Anderson's cluster bound for the three-state quantum Potts model on the infinite triangular lattice

Each site is bonded to its six nearest neighbours. Each site has one of three colours. A bond with equal colours has energy J, and each change of one site's colour has amplitude −h. Enclose the ground-state energy per site, e₀, for
  (a) J = −3; h = 4
  (b) J = −3; h = 8
  (c) J = −3; h = 3

Bounds are rounded outwards (lower ones down, upper ones up). Percentages come from the rounded numbers as printed.

(a) The lattice contains two triangles that share a side, with bonds 1–2, 1–3, 2–3, 2–4, 3–4. Let K be the same model on this cluster, with J = −9; h = 4 on sites 1, 4 and 6 elsewhere. Its couplings total ΣJ = −45, Σh = 20, which is what H has for 5 sites, counting half of each bond at a site. The lattice's symmetries reach every site and every bond, so all copies of K add up to a multiple of H. Hence e₀ is at least K's lowest level divided by that number of sites.

No off-diagonal element is positive, so by Perron–Frobenius some ground state is nonnegative and has every symmetry. Up to the site permutations (1 4) and (2 3), and renaming the colours, the amplitudes (with their weights) are ψ₁ on AAAA (3), ψ₂ on AAAB (12), ψ₃ on AABA (12), ψ₄ on AABB (12), ψ₅ on AABC (24), ψ₆ on ABBA (6), ψ₇ on ABBC (6), ψ₈ on ABCA (6). The weight w counts the configurations that share an amplitude. K is symmetric for the squared norm Σ wψ², and ⟨K⟩ = Σ wψ(Kψ)/Σ wψ². On the amplitudes, K acts as
  (Kψ)₁ = −45ψ₁ − 16ψ₂ − 24ψ₃
  (Kψ)₂ = −4ψ₁ − 31ψ₂ − 12ψ₄ − 12ψ₅ − 4ψ₆ − 4ψ₇
  (Kψ)₃ = −6ψ₁ − 24ψ₃ − 8ψ₄ − 8ψ₅ − 6ψ₆ − 6ψ₈
  (Kψ)₄ = −12ψ₂ − 8ψ₃ − 18ψ₄ − 20ψ₅
  (Kψ)₅ = −6ψ₂ − 4ψ₃ − 10ψ₄ − 19ψ₅ − 6ψ₇ − 4ψ₈
  (Kψ)₆ = −8ψ₂ − 12ψ₃ − 9ψ₆ − 8ψ₇ − 12ψ₈
  (Kψ)₇ = −8ψ₂ − 24ψ₅ − 8ψ₆ − 9ψ₇
  (Kψ)₈ = −12ψ₃ − 16ψ₅ − 12ψ₆
For any positive ψ, the lowest level is a weighted average of the entry-by-entry ratios Kψ/ψ, as the overlap of ψ with that nonnegative ground state shows. So the least ratio is a lower bound (Barta). ψ = (98, 40, 34, 28, 21, 22, 20, 17) gives Kψ = (−5866, −2388, −2030, −1676, −1243, −1290, −1180, −1008), so e₀ ≥ (−419/7)/5 = −419/35 ≥ −11.9715.

For an upper bound, give every site the unnormalized amplitudes (3, 1, 1). Two colours agree with probability 83/121, and the operator that sums all changes of a site's colour has the mean 14/11. With 3 bonds per site, e₀ ≤ −9·(83/121) − 4·(14/11) = −1363/121 ≤ −11.2644.

Hence −11.9715 ≤ e₀ ≤ −11.2644, a gap of 8.6% of the trial energy's depth below the spectrum's mean (at −3).

(b) The lattice contains two triangles that share a side, with bonds 1–2, 1–3, 2–3, 2–4, 3–4. Let K be the same model on this cluster, with J = −9; h = 4 on sites 1, 4 and 16 elsewhere. Its couplings total ΣJ = −45, Σh = 40, which is what H has for 5 sites.

Now
  (Kψ)₁ = −45ψ₁ − 16ψ₂ − 64ψ₃
  (Kψ)₂ = −4ψ₁ − 31ψ₂ − 32ψ₄ − 32ψ₅ − 4ψ₆ − 4ψ₇
  (Kψ)₃ = −16ψ₁ − 34ψ₃ − 8ψ₄ − 8ψ₅ − 16ψ₆ − 16ψ₈
  (Kψ)₄ = −32ψ₂ − 8ψ₃ − 18ψ₄ − 40ψ₅
  (Kψ)₅ = −16ψ₂ − 4ψ₃ − 20ψ₄ − 29ψ₅ − 16ψ₇ − 4ψ₈
  (Kψ)₆ = −8ψ₂ − 32ψ₃ − 9ψ₆ − 8ψ₇ − 32ψ₈
  (Kψ)₇ = −8ψ₂ − 64ψ₅ − 8ψ₆ − 9ψ₇
  (Kψ)₈ = −32ψ₃ − 16ψ₅ − 32ψ₆
ψ = (95, 62, 61, 56, 48, 48, 45, 44) gives Kψ = (−9171, −6002, −5898, −5400, −4644, −4648, −4357, −4256), so e₀ ≥ (−581/6)/5 = −581/30 ≥ −19.3667.

For an upper bound, give every site the unnormalized amplitudes (1, 1, 1). Two colours agree with probability 1/3, and the operator that sums all changes of a site's colour has the mean 2. With 3 bonds per site, e₀ ≤ −9·(1/3) − 8·2 = −19.

Hence −19.3667 ≤ e₀ ≤ −19, a gap of 2.3% of the trial energy's depth below the spectrum's mean (at −3).

(c) The lattice contains a triangle, with bonds 1–2, 1–3, 2–3. Let K be the same model on this cluster, with J = −3; h = 1. Its couplings total ΣJ = −9, Σh = 3, which is what H has for 1 site.

Up to the site permutations (1 2 3) and (1 2), and renaming the colours, the amplitudes (with their weights) are ψ₁ on AAA (3), ψ₂ on AAB (18), ψ₃ on ABC (6). Now
  (Kψ)₁ = −9ψ₁ − 6ψ₂
  (Kψ)₂ = −ψ₁ − 6ψ₂ − 2ψ₃
  (Kψ)₃ = −6ψ₂
ψ = (57, 16, 9) gives Kψ = (−609, −171, −96), so e₀ ≥ (−171/16)/1 = −171/16 = −10.6875.

For an upper bound, give every site the unnormalized amplitudes (9, 2, 2). Two colours agree with probability 6593/7921, and the operator that sums all changes of a site's colour has the mean 80/89. With 3 bonds per site, e₀ ≤ −9·(6593/7921) − 3·(80/89) ≤ −10.1877.

Hence −10.6875 ≤ e₀ ≤ −10.1877, a gap of 7.0% of the trial energy's depth below the spectrum's mean (at −3).